The equation of state of the Hubbard model on the dimerized zigzag ladder

Spin-½ electrons move on an infinite one-dimensional lattice with sites A and B in each cell. Each cell's bonds, with the far end's cell offset in brackets, are of three types:
  α (strong): A–B, with t = 1
  β (weak): B–A(1), with t = 0.3
  γ (second neighbours): A–A(1), B–B(1), with t = −0.3
Each site has four bonds.

  H = −Σ_bonds t T_ij + Σ_sites U d_i,

with T_ij = Σ_σ (c†_iσ c_jσ + h.c.), n_i = n_i↑ + n_i↓ and d_i = n_i↑ n_i↓. Here U = 4. Let e(n) be the ground-state energy per site at n electrons per site. What do bounds on it prove about the chemical potential, the charge gap at n = 1/2 and phase separation?

Bounds are rounded outwards (lower ones down, upper ones up), and the lines' intercepts down; a tiny safety margin can shift even round values. Percentages come from the printed numbers.

Lower bounds come from Anderson's argument. In a symmetry-averaged state equivalent terms have equal means, so one cell of H − μ Σ n_i has the same mean as any cluster operator h with the same total coefficient for each type of term. That mean is at least the lowest level of h over all particle numbers. All sites are equivalent. The coefficients are optimized on the sites A0 B0 A1 B1, and then on A0 B0 A1 B1 A2 B2 A3 B3, there with T_ij and S_i·S_j allowed on further pairs (S_i the spin at i), in 8 s a point. Sites are named by position, so B1 is site B of cell 1. Upper bounds are from matrix-product states of bond dimension up to 56. The gap between the two is given relative to the energy that the upper bound gains over uncorrelated sites, filled at random so as to minimize just the on-site terms.

At n = 1/2, with sites numbered from 1 as listed, the coefficients on four sites, at μ = −0.37, round to
  h = −(T_12 + T_34)/2 − 0.3 T_23 + 0.6(T_13 + T_24)/2 + 6.38(d_1 + d_4)/2 + 1.62(d_2 + d_3)/2 + 0.44(n_1 + n_4)/2 + 0.3(n_2 + n_3)/2.
With 0, 1, 2, … electrons the lowest levels are about 0.00, −0.47, −0.749, −0.744, −0.47, 0.53, 2.33, 5.80, 9.48. The proved minimum gives e ≥ [−0.7494 − 0.37]/2 = −0.5597.

The table's other lower bounds, including all those on 8 sites, come from separate certificates that are not shown. Unless stated otherwise, what follows uses the better lower bound in each row. Each certificate holds at every density, as a line of slope μ below e(n).
n | lower bound, 4 sites | lower bound, 8 sites | upper bound | uncorrelated sites | gap | the better bound's line
1/4 | −0.3251 | −0.3110 | −0.3062 | 0 | 1.6% | −0.0258 − 1.141n
1/2 | −0.5597 | −0.5352 | −0.5303 | 0 | 0.92% | −0.2842 − 0.502n
3/4 | −0.5906 | −0.5423 | −0.5315 | 0 | 2.0% | −0.7186 + 0.235n
1 | −0.4498 | −0.4341 | −0.4335 | 0 | 0.14% | −1.7991 + 1.365n
7/6 | 0.0519 | 0.0766 | 0.0877 | 0.6667 | 1.9% | −3.6253 + 3.173n
5/4 | 0.3036 | 0.3433 | 0.3670 | 1.0000 | 3.7% | −3.8767 + 3.376n
3/2 | 1.1953 | 1.3106 | 1.3384 | 2.0000 | 4.2% | −5.2849 + 4.397n
5/3 | 2.0812 | 2.1194 | 2.1367 | 2.6667 | 3.3% | −6.429 + 5.129n
7/4 | 2.5249 | 2.5535 | 2.5740 | 3.0000 | 4.8% | −7.0103 + 5.465n
Exactly, e(0) = 0 and e(2) = 4.

Since e is convex, its slopes on either side of n lie between those of any chords to a lower and a higher density. The best chords give:
  n = 1/4: μ ≥ (−0.3110 − 0)/0.25 ≥ −1.25 and μ ≤ (−0.5303 + 0.3110)/0.25 ≤ −0.87
  n = 1/2: μ ≥ (−0.5352 + 0.3062)/0.25 ≥ −0.92 and μ ≤ (−0.5315 + 0.5352)/0.25 ≤ 0.02
  n = 3/4: μ ≥ (−0.5423 + 0.5303)/0.25 ≥ −0.05 and μ ≤ (−0.4335 + 0.5423)/0.25 ≤ 0.44
  n = 1: μ ≥ (−0.4341 + 0.5315)/0.25 ≥ 0.38 and μ ≤ (0.0877 + 0.4341)/(1/6) ≤ 3.14
  n = 7/6: μ ≥ (0.0766 + 0.4335)/(1/6) ≥ 3.06 and μ ≤ (0.3670 − 0.0766)/(1/12) ≤ 3.49
  n = 5/4: μ ≥ (0.3433 + 0.4335)/0.25 ≥ 3.10 and μ ≤ (1.3384 − 0.3433)/0.25 ≤ 3.99
  n = 3/2: μ ≥ (1.3106 − 0.3670)/0.25 ≥ 3.77 and μ ≤ (2.1367 − 1.3106)/(1/6) ≤ 4.96
  n = 5/3: μ ≥ (2.1194 − 1.3384)/(1/6) ≥ 4.68 and μ ≤ (2.5740 − 2.1194)/(1/12) ≤ 5.46
  n = 7/4: μ ≥ (2.5535 − 2.1367)/(1/12) ≥ 5.00 and μ ≤ (4 − 2.5535)/0.25 ≤ 5.79
The charge gap at n = 1/2, the jump of the slope, is at most 0.02 + 0.92 = 0.94. Chords cannot show that it is positive.

If two densities coexist, e is linear between them. That rules out these pairs, and any that enclose them:
  0 and 1/2: mixed with weights 1/2 and 1/2, they have energy at least −0.2676, but e(1/4) ≤ −0.3062;
  1/4 and 3/4: mixed with weights 1/2 and 1/2, they have energy at least −0.4267, but e(1/2) ≤ −0.5303;
  1/2 and 1: mixed with weights 1/2 and 1/2, they have energy at least −0.4847, but e(3/4) ≤ −0.5315;
  3/4 and 7/6: mixed with weights 2/5 and 3/5, they have energy at least −0.1710, but e(1) ≤ −0.4335;
  7/6 and 3/2: mixed with weights 3/4 and 1/4, they have energy at least 0.3851, but e(5/4) ≤ 0.3670;
  5/4 and 5/3: mixed with weights 2/5 and 3/5, they have energy at least 1.4089, but e(3/2) ≤ 1.3384;
  3/2 and 7/4: mixed with weights 1/3 and 2/3, they have energy at least 2.1392, but e(5/3) ≤ 2.1367;
  5/3 and 2: mixed with weights 3/4 and 1/4, they have energy at least 2.5895, but e(7/4) ≤ 2.5740.

At a given μ the density minimizes e − μn. A line a + sn and a trial value Φ of e − μn then require a + (s − μ)n ≤ Φ.
  At μ = 0 the state with n = 3/4 reaches −0.5315, so n ≥ (−0.5315 + 0.2842)/(−0.502) ≥ 0.49 and n ≤ (−0.5315 + 0.7186)/0.235 ≤ 0.80.
  At μ = 1.5 the state with n = 1 reaches −1.9335, so n ≥ (−1.9335 + 1.7991)/(1.365 − 1.5) ≥ 0.99 and n ≤ (−1.9335 + 3.6253)/(3.173 − 1.5) ≤ 1.02.
  At μ = 3 the state with n = 1 reaches −3.4335, so n ≥ (−3.4335 + 1.7991)/(1.365 − 3) ≥ 0.99 and n ≤ (−3.4335 + 3.6253)/(3.173 − 3) ≤ 1.11.
  At μ = 4 the state with n = 3/2 reaches −4.6616, so n ≥ (−4.6616 + 3.8767)/(3.376 − 4) ≥ 1.25 and n ≤ (−4.6616 + 6.4290)/(5.129 − 4) ≤ 1.57.